Free energy of the three-state Potts antiferromagnet on a two-dimensional net with coordination 4 and 6

The infinite net has sites A, B and C in each cell (x,y). The bonds are A–A(0,1), A–B, A–C(−1,0), B–B(0,1), B–C, B–C(0,−1), B–C(0,1) and their translates, where a bare letter means cell 0. Each site has one of the colours a, b, c, and δᵢⱼ is 1 for equal colours and 0 otherwise. The Boltzmann weight has a factor (2/5)^δᵢⱼ for each bond. Z sums these weights on a box of N sites with free boundaries. Bound p = lim (ln Z)/N, which is −βf per site.

Bounds are rounded outwards (lower ones down, upper ones up). Gaps and percentages come from the printed numbers.

Label sublattices by y mod 2, and give the states a, b, c independent probabilities (7/13, 2/13, 4/13) on A₀; (2/13, 7/13, 4/13) on A₁; (1/7, 4/7, 2/7) on B₀; (11/20, 3/20, 3/10) on B₁; (3/14, 3/7, 5/14) on C₀; (3/7, 3/14, 5/14) on C₁. By Gibbs–Bogoliubov, p is at least any state's entropy plus its mean log weight, here 1.00335 + 0.66935 ln(2/5), so p ≥ 0.3900.

Order the sites by y, then x, then letter, and write the weight as a product of one factor W per site, which depends on that site and on a few earlier ones, its shield. Summing over the last site turns its W into a number R(shield), and so on backwards, so each site multiplies Z by between min R and max R. Moving a positive factor from some sites in one W to their translates in another leaves p unchanged, and can make R more even. Each site is numbered 0, and its shield 1, 2, … is the first k of its list, but always includes those before the semicolon, with which it interacts.
A: C(−1,0), A(0,−1); B(0,−1), C(0,−1), B(−1,0), A(1,−1), B(1,−1), C(1,−1)
B: A, C(0,−1), B(0,−1); A(1,−1), B(1,−1), B(−1,0), C(1,−1), C(−1,0)
C: B, B(0,−1); A(1,−1), B(1,−1), A, C(1,−1), B(−1,0), C(−1,0)
Shield states are listed up to permuting the colours.

With nothing moved, only the sites that interact with site 0 matter.
A: W = (2/5)^(δ₀₁ + δ₀₂), so R(aa) = 4/25 + 2 = 54/25, R(ab) = 2×2/5 + 1 = 9/5.
B: W = (2/5)^(δ₀₁ + δ₀₂ + δ₀₃), so R(aaa) = 8/125 + 2 = 258/125, R(aab) = R(aba) = R(abb) = 4/25 + 2/5 + 1 = 39/25, R(abc) = 3×2/5 = 6/5.
C: W = (2/5)^(δ₀₁ + δ₀₂), so R(aa) = 4/25 + 2 = 54/25, R(ab) = 2×2/5 + 1 = 9/5.
Hence 9/5 × 6/5 × 9/5 ≤ e^(3p) ≤ 54/25 × 258/125 × 54/25, and 0.452 ≤ p ≤ 0.755.

At k = 2, move factors from 2,3 of B to 0,1 of C and 1,2 of C to 0,3 of B.
A: W = (2/5)^(δ₀₁ + δ₀₂), so R(aa) = 4/25 + 2 = 54/25, R(ab) = 2×2/5 + 1 = 9/5.
B: W = (2/5)^(δ₀₁ + δ₀₂ + δ₀₃) · (4/5)^δ₂₃ · (6/5)^δ₀₃, so R(aaa) = 0.061 + 2×0.800 = 1.661, R(aab) = 0.160 + 0.480 + 1 = 1.640, R(aba) = 0.192 + 0.400 + 1 = 1.592, R(abb) = 0.320 + 0.154 + 0.800 = 1.274, R(abc) = 2×0.400 + 0.480 = 1.280.
C: W = (2/5)^(δ₀₁ + δ₀₂) · (5/4)^δ₀₁ · (5/6)^δ₁₂, so R(aa) = 1/6 + 2×5/6 = 11/6, R(ab) = 1/2 + 2/5 + 1 = 19/10.
Hence, rounding outwards, 9/5 × 1.273 × 11/6 ≤ e^(3p) ≤ 54/25 × 1.662 × 19/10, and 0.478 ≤ p ≤ 0.640.

At k = 3, move factors from 1,2 of A to 0,3 of C; 2,3 of B to 0,1 of C and 1,2 of C to 0,3 of B.
A: W = (2/5)^(δ₀₁ + δ₀₂) · (5/6)^δ₁₂, and R = 2/15 + 2×5/6 = 9/5 always.
B: W = (2/5)^(δ₀₁ + δ₀₂ + δ₀₃) · (4/5)^δ₂₃ · (8/7)^δ₀₃, so R(aaa) = 0.059 + 2×0.800 = 1.659, R(aab) = 0.160 + 0.457 + 1 = 1.617, R(aba) = 0.183 + 0.400 + 1 = 1.583, R(abb) = 0.320 + 0.146 + 0.800 = 1.266, R(abc) = 2×0.400 + 0.457 = 1.257.
C: W = (2/5)^(δ₀₁ + δ₀₂) · (6/5)^δ₀₃ · (5/4)^δ₀₁ · (7/8)^δ₁₂, so R(aaa) = 21/100 + 2×7/8 = 49/25, R(aab) = R(abc) = 7/40 + 21/20 + 7/8 = 21/10, R(aba) = 3/5 + 2/5 + 1 = 2, R(abb) = 1/2 + 12/25 + 1 = 99/50.
Hence, rounding outwards, 9/5 × 1.257 × 49/25 ≤ e^(3p) ≤ 9/5 × 1.659 × 21/10, and 0.496 ≤ p ≤ 0.612.

At k = 4, move factors from 2,3 of A to 1,0 of B; 1,2 of A to 0,3 of C; 1,3 of A to 0,4 of C; 1,2 of B to 0,4 of A; 1,3 of B to 0,3 of A; 2,3 of B to 0,1 of C and 1,2 of C to 0,3 of B.
A: W = (2/5)^(δ₀₁ + δ₀₂) · (26/25)^(δ₁₃ + δ₂₃) · (6/7)^δ₁₂ · (6/5)^δ₀₄ · (13/11)^δ₀₃, so R(aaaa) = 2.065, R(aaab) = 2.215, R(aaba) = 2.035, R(aabb) = 2.210, R(aabc) = 2.179, R(abaa) = R(abbb) = 2.046, R(abab) = R(abba) = 0.492 + 0.499 + 1.040 = 2.031, R(abac) = R(abbc) = 2.156, R(abca) = R(abcb) = 2.062, R(abcc) = 2×0.400 + 1.418 = 2.218.
B: W = (2/5)^(δ₀₁ + δ₀₂ + δ₀₃) · (25/26)^δ₀₁ · (5/6)^δ₁₂ · (11/13)^δ₁₃ · (6/7)^(−δ₀₃ + δ₂₃), so R(aaaa) = R(aaab) = 0.0434 + 2×0.6044 ≈ 1.252, R(aaba) = R(aabb) = R(aabc) = 0.128 + 0.389 + 0.833 = 1.350, R(abaa) = R(abab) = R(abac) = 0.152 + 0.338 + 0.846 = 1.336, R(abba) = R(abbb) = R(abbc) = 0.330 + 0.160 + 0.857 = 1.347, R(abca) = R(abcb) = R(abcc) = 0.3846 + 0.4000 + 0.4667 ≈ 1.251.
C: W = (2/5)^(δ₀₁ + δ₀₂) · (7/6)^(δ₀₁ + δ₀₃ − δ₁₂) · (25/26)^δ₀₄, so R(aaaa) = 1.894, R(aaab) = 0.187 + 0.824 + 0.857 = 1.868, R(aaba) = 2.011, R(aabb) = 1.979, R(aabc) = 1.984, R(abaa) = 1.924, R(abab) = 1.929, R(abac) = 1.906, R(abba) = R(abbb) = 1.915, R(abbc) = 1.895, R(abca) = 2.015, R(abcb) = 0.4667 + 0.3846 + 1.1667 = 2.018, R(abcc) = 1.988.
Hence, rounding outwards, 2.030 × 1.251 × 1.867 ≤ e^(3p) ≤ 2.219 × 1.351 × 2.018, and 0.518 ≤ p ≤ 0.601.

Next, arbitrary moved factors are optimized for each side separately, the lower one by a local search. The upper bound is then the Markov entropy decomposition, which replaces the entropy per site by that of a site given its shield. Gaps are relative to Δ = p − 0.3859, the gain over uniformly random states, which is 0.175 at the midpoint of the best bounds.
k | shield states | p ≥ | p ≤ | gap/Δ | time
2 | 9 | 0.488 | 0.634 | 83% | 0.08 s
3 | 15 | 0.515 | 0.605 | 51% | 0.05 s
4 | 42 | 0.540 | 0.579 | 22% | 0.07 s
5 | 123 | 0.551 | 0.570 | 11% | 0.1 s
6 | 366 | 0.5582 | 0.5639 | 3.3% | 0.2 s
7 | 1,095 | 0.5602 | 0.5617 | 0.86% | 0.7 s
8 | 3,282 | 0.56055 | 0.56133 | 0.45% | 15 s

Adding B(1,−1) for A, C(1,−1) for B and B(−1,0) for C at k = 7 divides the gap by 3.8, while adding B(0,−1) for A and A(1,−1) for C at k = 3 removes 38% of it. The Bethe approximation, 0.5779, lies 9.5% of Δ above the best upper bound. At k = 6, the upper bound is 0.755 with nothing moved, no better with one-site factors, 0.5752 with pairs, 0.5648 with triples and 0.5639 with four-site factors, as with all factors.

The local distribution that attains the k = 8 upper bound has, uncertified, ⟨δᵢⱼ⟩ = 0.184, against 0.287 in the product state. With the weight (2/5)^(δᵢⱼ) changed to w^(δᵢⱼ), w = 8/21 gives p ≤ 0.54072 and w = 21/50 gives p ≤ 0.58262. As p is convex in ln w, with slope (7/3)⟨δᵢⱼ⟩, chords to p ≥ 0.56055 prove 0.174 ≤ ⟨δᵢⱼ⟩ ≤ 0.194, averaged over bonds. For the entropy s = p − (7/3)⟨δᵢⱼ⟩ ln(2/5) that means 0.932 ≤ s ≤ 0.977, out of ln 3 = 1.099.